Closed-form bounds for the undecapentaenyl radical in the Hubbard model

The molecule is C₁₁H₁₃, with the SMILES [CH2]C=CC=CC=CC=CC=C. Its 11 carbons, numbered in that order, have one π orbital each, and the 10 bonds are 1–2–…–11. The Hamiltonian is H = −t Σ hᵢⱼ + U Σ nᵢ↑nᵢ↓, where hᵢⱼ = Σσ (c†ᵢσ cⱼσ + h.c.) hops along a bond. Here t = 1 and U = 2, so energies are in units of t.

We bracket E₀, the lowest energy of this finite lattice model with 11 π electrons, from the bond graph and its spectrum. Working figures are rounded, while bounds come from interval arithmetic.

Bounds are rounded outwards (lower ones down, upper ones up), and working figures to the nearest. Gaps and percentages come from the printed bounds, and a percentage after “at least” is rounded down.

The graph is bipartite, with the six atoms 1, 3, 5, 7, 9 and 11 on one sublattice and five on the other, so by Lieb's theorem the ground state has spin 1/2. Its adjacency matrix A has one zero eigenvalue, and the others are ±x, where y = x² solves y⁵ − 10y⁴ + 36y³ − 56y² + 35y − 6 = 0. So x = 1.93185, 1.73205, 1.41421, 1 and 0.51764. Dropping the repulsion gives E₀ ≥ −2Σx ≥ −13.192.

At half filling the repulsion equals Σ(nᵢ − 1)². Shared equally among each atom's bonds, it leaves 10 dimers, whose lowest states are singlets at w/2 − √(w²/4 + 4), with w the mean of 2/degree over the two ends.

degrees | bonds | w | energy ≥
1 and 2 | 2 | 3/2 | −1.3861
2 and 2 | 8 | 1 | −1.5616

These add up to −15.2650, worse than dropping the repulsion. Give each atom all of its repulsion and half of each hop. Its d neighbours act as one orbital with hopping √d/2, so that star's lowest energy is 0.5 − √(0.25 + d). With two of degree 1 and nine of degree 2, E₀ ≥ −2×0.6181 − 9×1.0000 = −10.2362.

Langer and Mattis's bound splits H − 5.5 by spin, into two copies of Tσ + 0.5Σsᵢ(nᵢσ − ½), where Tσ is one spin's hopping and sᵢ = 2nᵢ,−σ − 1 = ±1 is conserved. With s the diagonal matrix of those signs, each is at least −½tr√(A² + 0.25 − 0.5(As + sA)). Changing sign on one sublattice reverses only the last term, so by concavity it can be dropped:
E₀ ≥ 5.5 − tr√(A² + 0.25) ≈ 5.5 − 2(1.9955 + 1.8028 + 1.5000 + 1.1180 + 0.7197) − 0.5 = −9.2720, and the certified bound is E₀ ≥ −9.273.

For upper bounds, let the two spins fill the negative levels of −A with opposite staggered potentials ±Δ. At Δ = 0.4, with ω = √(x² + Δ²), each eigenvalue ±x contributes −x²/ω to the hopping energy and Δ/ω to the total staggered moment.

x | eigenvalues | ω | x²/ω | Δ/ω
1.93185 | 2 | 1.97283 | 1.89172 | 0.20275
1.73205 | 2 | 1.77764 | 1.68763 | 0.22502
1.41421 | 2 | 1.46969 | 1.36082 | 0.27217
1.00000 | 2 | 1.07703 | 0.92848 | 0.37139
0.51764 | 2 | 0.65418 | 0.40960 | 0.61145
0.00000 | 1 | 0.40000 | 0.00000 | 1.00000

The hopping energy is −12.55650, and the moment per atom is m = 0.396869. Each atom's double occupancy is (1 − mᵢ²)/4, and uneven moments only lower the total, so this spin-density wave's repulsion is at most 5.5(1 − m²) ≈ 4.63372, and E₀ ≤ −7.922. A self-consistent unrestricted determinant reaches −7.952, with |n↑ − n↓| = 0.55 (1, 11), 0.40 (3, 9), 0.37 (5, 7), 0.34 (4, 6, 8) and 0.31 (2, 10) on the atoms in brackets.

A product of singlets puts the two-electron ground state on 2–3, 4–5, 6–7, 8–9 and 10–11 (1 − √5 = −1.2361 each), and leaves one electron on atom 1. The other five bonds average to zero, so E₀ ≤ −6.180.

With the unrestricted determinant, −9.273 ≤ E₀ ≤ −7.952, a gap of 17% of that state's binding energy from separate atoms. A Lanczos vector over 213,444 determinants reaches −8.670, so at least 54% of that gap is on the upper side. The ground state is also a trial state at any other U′, with energy E₀ + (U′ − 2)D, where D = Σ⟨nᵢ↑nᵢ↓⟩. Langer and Mattis's bound is −12.015 at U′ = 0.5 and −6.896 at U′ = 4, so (−6.896 + 8.670)/2 ≤ D ≤ (−8.670 + 12.015)/1.5. The mean double occupancy D/11 therefore lies between 0.080 and 0.203.